Closed-form bounds for an open chain of 16 sites in the Hubbard model

The 16 sites have one orbital each, and the 15 bonds are 1–2–…–16. The Hamiltonian is H = −t Σ hᵢⱼ + U Σ nᵢ↑nᵢ↓, where hᵢⱼ = Σσ (c†ᵢσ cⱼσ + h.c.) hops along a bond. Here t = 1 and U = 8, so energies are in units of t.

We bracket E₀, the lowest energy of this finite lattice model with 16 electrons, from the bond graph and its spectrum. Working figures are rounded, while bounds come from interval arithmetic.

Bounds are rounded outwards (lower ones down, upper ones up), and working figures to the nearest. Gaps and percentages come from the printed bounds, and a percentage after “at least” is rounded down.

The graph is bipartite, with the eight sites 1, 3, 5, 7, 9, 11, 13 and 15 on one sublattice and eight on the other, so by Lieb's theorem the ground state has spin 0. Its adjacency matrix A has no zero eigenvalues, and the eigenvalues are ±x, where y = x² solves y⁸ − 15y⁷ + 91y⁶ − 286y⁵ + 495y⁴ − 462y³ + 210y² − 36y + 1 = 0. So x = 1.9659, 1.8649, 1.7004, 1.4780, 1.2053, 0.8915, 0.5473 and 0.1845. Dropping the repulsion gives E₀ ≥ −2Σx ≥ −19.676.

At half filling the repulsion equals 4Σ(nᵢ − 1)². Give each site all of its repulsion and half of each hop. Its d neighbours act as one orbital with hopping √d/2, so that star's lowest energy is 2 − √(4 + d). With two of degree 1 and 14 of degree 2, E₀ ≥ −2×0.2361 − 14×0.4495 = −6.7652.

Langer and Mattis's bound splits H − 32 by spin, into two copies of Tσ + 2Σsᵢ(nᵢσ − ½), where Tσ is one spin's hopping and sᵢ = 2nᵢ,−σ − 1 = ±1 is conserved. With s the diagonal matrix of those signs, each is at least −½tr√(A² + 4 − 2(As + sA)). Changing sign on one sublattice reverses only the last term, so by concavity it can be dropped:
E₀ ≥ 32 − tr√(A² + 4) ≈ 32 − 2(2.8044 + 2.7346 + 2.6251 + 2.4869 + 2.3351 + 2.1897 + 2.0735 + 2.0085) = −6.5156, and the certified bound is E₀ ≥ −6.516.

Counting closed walks avoids the eigenvalues. From tr A² = 30, Jensen's inequality gives E₀ ≥ 32 − 16√(15/8 + 4) ≥ −6.782. The graph has 15 bonds, 14 two-bond paths and 13 three-bond paths, so tr A⁴ = 2×15 + 4×14 = 86 and tr A⁶ = 2×15 + 12×14 + 6×13 = 276. The Gauss rule with these moments of y = x² has nodes at the roots of 7y² − 27y + 13, 0.564 and 3.293, with weights 8.314 and 7.686. It can only overestimate √(y + 4), whose fourth derivative is negative, so E₀ ≥ −6.519, which recovers 99% of the 0.266 that Jensen lost.

For upper bounds, let the two spins fill the negative levels of −A with opposite staggered potentials ±Δ. At Δ = 3.8, with ω = √(x² + Δ²), each eigenvalue ±x contributes −x²/ω to the hopping energy and Δ/ω to the total staggered moment.

x | eigenvalues | ω | x²/ω | Δ/ω
1.9659 | 2 | 4.2784 | 0.9033 | 0.8882
1.8649 | 2 | 4.2329 | 0.8216 | 0.8977
1.7004 | 2 | 4.1631 | 0.6945 | 0.9128
1.4780 | 2 | 4.0773 | 0.5358 | 0.9320
1.2053 | 2 | 3.9866 | 0.3644 | 0.9532
0.8915 | 2 | 3.9032 | 0.2036 | 0.9736
0.5473 | 2 | 3.8392 | 0.0780 | 0.9898
0.1845 | 2 | 3.8045 | 0.0089 | 0.9988

The hopping energy is −7.2202, and the moment per site is m = 0.94326. Each site's double occupancy is (1 − mᵢ²)/4, and uneven moments only lower the total, so this spin-density wave's repulsion is at most 32(1 − m²) ≈ 3.5283, and E₀ ≤ −3.691. A self-consistent unrestricted determinant reaches −3.695, with |n↑ − n↓| = 0.97 (1, 16) and 0.94 (2, 3, 4, 5, 6, 7, 8, 9, 10, 11, 12, 13, 14, 15) on the sites in brackets.

A product of singlets puts the two-electron ground state on 1–2, 3–4, 5–6, 7–8, 9–10, 11–12, 13–14 and 15–16 (4 − √20 = −0.47214 each). The other seven bonds average to zero, so E₀ ≤ −3.777.

With the product of singlets, −6.516 ≤ E₀ ≤ −3.777, a gap of 73% of that state's binding energy from separate sites. A matrix-product state of bond dimension 200 reaches −5.037, so at least 46% of that gap is on the upper side. Redoing the closed-form constructions at other U, with Δ retuned (to 0, the free determinant, for U ≤ 1), gives:

U | E₀ ≥ | ≤ spin-density wave | ≤ product of singlets | gap to the best of these
0.5 | −17.848 | −17.675 | −14.124 | 0.98%
1 | −16.301 | −15.675 | −12.492 | 4.0%
2 | −13.787 | −11.834 | −9.888 | 17%
4 | −10.284 | −7.044 | −6.627 | 46%
16 | −3.597 | −1.867 | −1.969 | 83%